The Hartree–Fock weight in CP⁻, from energy moments

CP⁻ has a bond of 1.60 Å, with z pointing from C to P. Ĥ is the Coulomb Hamiltonian of 10 electrons (12 more are frozen) in 8 orbitals: 5σ² 6σ² 7σ² 2π⁴ of Hartree–Fock (RHF) in aug-cc-pVDZ, and the 3 virtual combinations closest to the STO-3G space. Its rounded integrals define a finite-basis problem, not the continuum one. Energies are in mEh, with totals counted from E(RHF) = −378.538 Eh. The Fock levels are 5σ −696 (52% on C), 6σ −337 (63% on P), 7σ −161 (68% on C), 2π −128 (62% on P), 3π 449 (62% on C) and 8σ 862 (57% on P). Percentages are uncertified weights of orbitals on atoms and, below, of vectors in excitations i → a of the RHF determinant (only the largest are listed).

ψ is the lowest of 328 ¹A₁ states (in C₂v), with energy E₀. Bound w = |⟨Φ|ψ⟩|², for the RHF determinant Φ, from its Lanczos coefficients a_k (diagonal) and b_k, which encode its energy moments, and a sharp floor under the second level. Bounds are rounded outwards. Widths are taken from the printed bounds; other table entries, intermediate steps and diagnostics use unrounded values.

As exceptions, (V/D)², the share of the variance and the share of the slack come from the printed numbers.

The second ¹A₁ level (94% 2π → 3π), rounded down, is β = 184. A verified Cholesky factorization of Ĥ − β plus a rank-one term proves that only ψ lies below it (this step needs the whole matrix, and is not timed below). So w is Φ's whole weight below 184. These are the heaviest excitations in ψ, each with the norm V and mean energy D of its part of ĤΦ, and the first-order weight (V/D)² (all uncertified):
excitation | coupling V | energy D | (V/D)² | weight in ψ
2π² → 3π² | 216 | 965 | 0.050 | 0.041
7σ 2π → 3π 8σ | 173 | 1276 | 0.018 | 0.0097
5σ 2π → 3π 8σ | 146 | 1709 | 0.0073 | 0.0056
6σ² → 3π² | 82 | 1059 | 0.0060 | 0.0050
2π → 3π | 0 | – | 0 | 0.0020

Their V² make up 79% of the variance, b₁² = 362.94². With a₁ = 0, Cantelli's inequality gives w ≥ 184²/(184² + 362.94²) ≈ 0.204. Next, a₂ = 1589.75, so the Ritz values are 794.875 ∓ √(794.875² + 362.94²) = −78.94 and 1668.69. As E₀ is below the first, averaging (Ĥ − 1668.69)² in Φ gives w ≤ (362.94² + 1668.69²)/1747.63² ≈ 0.955 (Gauss). For the other side, the pivots of the Lanczos matrix minus β start from d₁ = −184, with d₂ = 1589.75 − 184 + 362.94²/184 = 2121.6. Closing the chain with a* = β + b₂²/d₂ = 184 + 718.24²/2121.6 = 427.2 makes β an eigenvalue, with the levels −153.9, 184 and 1986.8 (Gauss–Radau) and the lowest eigenvector (1, −0.4241, 0.5242). No spectrum with these moments has less weight below β (Chebyshev–Markov–Stieltjes), so w ≥ 1/(1 + 0.4241² + 0.5242²) ≈ 0.687.

Repeating this for 10 steps (0.8 ms to find a_k and b_k), the lowest levels also enclose E₀ (Lehmann, Ritz). The last column uses the uncertified w = 0.92444:
k | a_k | b_k | d_k | a* | E₀ ≥ | E₀ ≤ | w ≥ | w ≤ | width/(1 − w)
1 | 0 | 363 | −184 | −532 | −716.0 | 0 | 0.204 | 1 | 11
2 | 1590 | 718 | 2122 | 427 | −154.0 | −78.9 | 0.687 | 0.955 | 3.5
3 | 2334 | 1049 | 1907 | 761 | −105.1 | −89.8 | 0.860 | 0.938 | 1.0
4 | 2517 | 1252 | 1755 | 1077 | −97.0 | −92.4 | 0.902 | 0.931 | 0.38
5 | 2882 | 1314 | 1806 | 1140 | −94.8 | −93.3 | 0.916 | 0.928 | 0.16
6 | 2991 | 1324 | 1851 | 1131 | −94.10 | −93.62 | 0.9217 | 0.9259 | 0.056
7 | 2401 | 1061 | 1269 | 1071 | −93.92 | −93.75 | 0.9234 | 0.9251 | 0.022
8 | 2261 | 1018 | 1190 | 1054 | −93.855 | −93.800 | 0.92400 | 0.92464 | 0.0085
9 | 2756 | 1362 | 1702 | 1274 | −93.834 | −93.813 | 0.92424 | 0.92451 | 0.0036
10 | 3210 | 1052 | 1936 | 756 | −93.8226 | −93.8176 | 0.924388 | 0.924459 | 0.00094

At k = 3, 83% of the slack is in the lower bound, whose spectrum puts 0.092 at 184. The true second level has no weight, and the heaviest excited levels have 0.0063 at 329 (69% 2π → 3π), 0.011 at 714 (52% 2π² → 3π²) and 0.0094 at 1121 (23% 7σ 2π → 3π 8σ), uncertified. Lowering β to 45 or −38 would leave w ≥ 0.710 or 0.300. Knowing E₀ = −93.82 would give Eckart's w ≥ 184/277.82 ≈ 0.662, and Gordon's w ≤ 1/(1 + (93.82/362.94)²) ≈ 0.938, and then [0.888, 0.929] at k = 2, [0.9160, 0.9259] at k = 3 and [0.9218, 0.9250] at k = 4.

Varying C–P, with new orbitals each time:
C–P | b₁ | a₂ | b₂ | β | w ≥ (Cantelli) | w at k = 2 | w later | heaviest excitation
1.40 Å | 354 | 1771 | 751 | 271 | 0.369 | [0.799, 0.965] | [0.9400, 0.9443] at k = 5 | 3.3% 2π² → 3π²
1.60 Å | 363 | 1590 | 718 | 184 | 0.204 | [0.687, 0.955] | [0.9217, 0.9259] at k = 6 | 4.1% 2π² → 3π²
1.90 Å | 374 | 1360 | 703 | 77 | 0.040 | [0.428, 0.939] | [0.8796, 0.8839] at k = 8 | 5.5% 2π² → 3π²
2.20 Å | 371 | 1187 | 715 | −5 | none | [0.154, 0.924] | [0.7996, 0.8021] at k = 11 | 6.3% 2π² → 3π²
2.60 Å | 273 | 909 | 602 | −74 | none | [0, 0.929] | [0.4675, 0.4720] at k = 14 | 19% 7σ 2π → 3π 8σ

So w falls at each step from 1.40 Å to 2.60 Å.